Anticommuting sets for the transverse-field Ising model on a square with a triangular roof

Each site has a spin ½ with Pauli matrices X, Y, Z, and a string is a product of these. Enclose the lowest eigenvalue E₀ of
  (a) H = 2Z₁Z₂ − 3Z₁Z₄ + 3Z₁Z₅ − 3Z₂Z₃ + 3Z₂Z₅ + 2Z₃Z₄ − 5X₁ − 5X₂ − X₃ − X₄ − 5X₅
  (b) H = −3Z₁Z₂ − 2Z₁Z₄ − 3Z₁Z₅ − 2Z₂Z₃ − 3Z₂Z₅ − 2Z₃Z₄ − X₁ − X₂ − 2X₃ − 2X₄ − X₅

Bounds are rounded outwards (lower ones down, upper ones up). Percentages come from the rounded numbers as printed.

(a) Giving each term its own lowest eigenvalue, E₀ ≥ −33. These terms anticommute:
  Z₁Z₂ with X₁, X₂
  Z₁Z₄ with X₁, X₄
  Z₁Z₅ with X₁, X₅
  Z₂Z₃ with X₂, X₃
  Z₂Z₅ with X₂, X₅
  Z₃Z₄ with X₃, X₄
A sum Σ aP of mutually anticommuting strings squares to Σ a², so it is at least −√(Σ a²). Splitting the terms into such groups,
  −5X₁ − 3Z₁Z₄ ≥ −√(25 + 9) = −√34
  −5X₂ + 3Z₂Z₅ ≥ −√(25 + 9) = −√34
  −X₃ − 3Z₂Z₃ ≥ −√(1 + 9) = −√10
  −X₄ + 2Z₃Z₄ ≥ −√(1 + 4) = −√5
  −5X₅ + 3Z₁Z₅ ≥ −√(25 + 9) = −√34
  2Z₁Z₂ ≥ −2
and E₀ ≥ −2 − √5 − √10 − 3√34 ≥ −24.8913.

Putting a = ⟨P⟩ gives Σ⟨P⟩² ≤ 1 on any such set. These inequalities can be added with weights, even where the sets overlap. The weighted sets
  3 × {Z₁Z₂, X₁}
  1 × {Z₁Z₂, X₂}
  6 × {Z₂Z₃, X₂}
  6 × {Z₁Z₄, X₁}
  2 × {Z₃Z₄, X₃}
  2 × {Z₃Z₄, X₄}
  6 × {Z₁Z₅, X₅}
  3 × {Z₂Z₅, X₂}
  3 × {Z₂Z₅, X₅}
add up to 4⟨Z₁Z₂⟩² + 6⟨Z₁Z₄⟩² + 6⟨Z₁Z₅⟩² + 6⟨Z₂Z₃⟩² + 6⟨Z₂Z₅⟩² + 4⟨Z₃Z₄⟩² + 9⟨X₁⟩² + 10⟨X₂⟩² + 2⟨X₃⟩² + 2⟨X₄⟩² + 9⟨X₅⟩² ≤ 32. By Cauchy–Schwarz, with each squared coupling divided by its coefficient in that sum,
  ⟨H⟩² ≤ 32·(4/4 + 9/6 + 9/6 + 9/6 + 9/6 + 4/4 + 25/9 + 25/10 + 1/2 + 1/2 + 25/9) = 4912/9,
so E₀ ≥ −23.3619.

For an upper bound, take these blocks side by side (unnormalized, with Z = 1 on ↑):
  |↑↑↑⟩ + 2|↑↑↓⟩ + 3|↑↓↑⟩ + 3|↑↓↓⟩ + |↓↑↑⟩ + |↓↑↓⟩ + 2|↓↓↑⟩ + |↓↓↓⟩ on sites 1, 2 and 5, with ⟨X₁⟩ = ⟨X₂⟩ = 4/5, ⟨Z₁⟩ = 8/15, ⟨Z₂⟩ = −8/15, ⟨X₅⟩ = 14/15, ⟨Z₁Z₂⟩ = −1/3, ⟨Z₁Z₅⟩ = ⟨Z₂Z₅⟩ = −1/5
  |↑↑⟩ + 7|↓↑⟩ + |↓↓⟩ on sites 3 and 4, with ⟨X₃⟩ = ⟨X₄⟩ = 14/51, ⟨Z₃⟩ = −49/51, ⟨Z₄⟩ = 49/51, ⟨Z₃Z₄⟩ = −47/51
A term's mean is the product of its parts' means in the blocks. This gives ⟨H⟩ = 2·(−1/3) − 3·(8/15)·(49/51) + 3·(−1/5) − 3·(−8/15)·(−49/51) + 3·(−1/5) + 2·(−47/51) − 5·(4/5) − 5·(4/5) − 14/51 − 14/51 − 5·(14/15) = −20.

Hence −23.3619 ≤ E₀ ≤ −20, a gap of 17% of the trial energy's depth below the spectrum's mean (at 0). Numerically (uncertified) E₀ ≈ −20.4202, so the lower bound has 88% of the slack. In the numerical ground state the sets have Σ⟨P⟩² ≈ 0.76, 0.76, 0.95, 0.95, 0.92, 0.92, 0.94, 0.69, 0.94. Equality in the bound would need, among other things, ⟨Z₁Z₅⟩ ≈ −0.68, ⟨Z₂Z₅⟩ ≈ −0.68 and ⟨Z₁Z₂⟩ ≈ −0.68, where that state has −0.16, −0.16 and −0.31.

(b) Term by term, E₀ ≥ −22. Grouping the terms,
  −X₁ − 3Z₁Z₂ ≥ −√(1 + 9) = −√10
  −X₂ − 3Z₂Z₅ ≥ −√(1 + 9) = −√10
  −2X₃ − 2Z₂Z₃ ≥ −√(4 + 4) = −2√2
  −2X₄ − 2Z₁Z₄ ≥ −√(4 + 4) = −2√2
  −X₅ − 3Z₁Z₅ ≥ −√(1 + 9) = −√10
  −2Z₃Z₄ ≥ −2
and E₀ ≥ −2 − 4√2 − 3√10 ≥ −17.1437.

The weighted sets
  5 × {Z₁Z₂, X₁}
  4 × {Z₂Z₃, X₃}
  4 × {Z₁Z₄, X₄}
  2 × {Z₃Z₄, X₃}
  2 × {Z₃Z₄, X₄}
  5 × {Z₁Z₅, X₅}
  5 × {Z₂Z₅, X₂}
add up to 5⟨Z₁Z₂⟩² + 4⟨Z₁Z₄⟩² + 5⟨Z₁Z₅⟩² + 4⟨Z₂Z₃⟩² + 5⟨Z₂Z₅⟩² + 4⟨Z₃Z₄⟩² + 5⟨X₁⟩² + 5⟨X₂⟩² + 6⟨X₃⟩² + 6⟨X₄⟩² + 5⟨X₅⟩² ≤ 27. By Cauchy–Schwarz,
  ⟨H⟩² ≤ 27·(9/5 + 4/4 + 9/5 + 4/4 + 9/5 + 4/4 + 1/5 + 1/5 + 4/6 + 4/6 + 1/5) = 279,
so E₀ ≥ −3√31 ≥ −16.7033.

For an upper bound, take these blocks side by side:
  |↓↑⟩ + 4|↓↓⟩ on sites 1 and 4, with ⟨X₁⟩ = 0, ⟨Z₁⟩ = −1, ⟨X₄⟩ = 8/17, ⟨Z₄⟩ = −15/17, ⟨Z₁Z₄⟩ = 15/17
  |↓↓⟩ on sites 2 and 5, with ⟨X₂⟩ = ⟨X₅⟩ = 0, ⟨Z₂⟩ = ⟨Z₅⟩ = −1, ⟨Z₂Z₅⟩ = 1
  |↑⟩ + 4|↓⟩ on site 3, with ⟨X₃⟩ = 8/17, ⟨Z₃⟩ = −15/17
This gives ⟨H⟩ = −3·(−1)·(−1) − 2·(15/17) − 3·(−1)·(−1) − 2·(−1)·(−15/17) − 3 − 2·(−15/17)·(−15/17) − 2·(8/17) − 2·(8/17) = −4615/289 ≤ −15.9688.

Hence −16.7033 ≤ E₀ ≤ −15.9688, a gap of 4.6% of the trial energy's depth below the spectrum's mean (at 0). Numerically E₀ ≈ −16.2148, so the lower bound has 67% of the slack. In the ground state the sets have Σ⟨P⟩² ≈ 0.98, 0.98, 0.98, 0.85, 0.85, 0.98, 0.97. Equality in the bound would need, among other things, ⟨X₁⟩ ≈ 0.32, ⟨X₂⟩ ≈ 0.32 and ⟨X₅⟩ ≈ 0.32, where that state has 0.14, 0.14 and 0.18.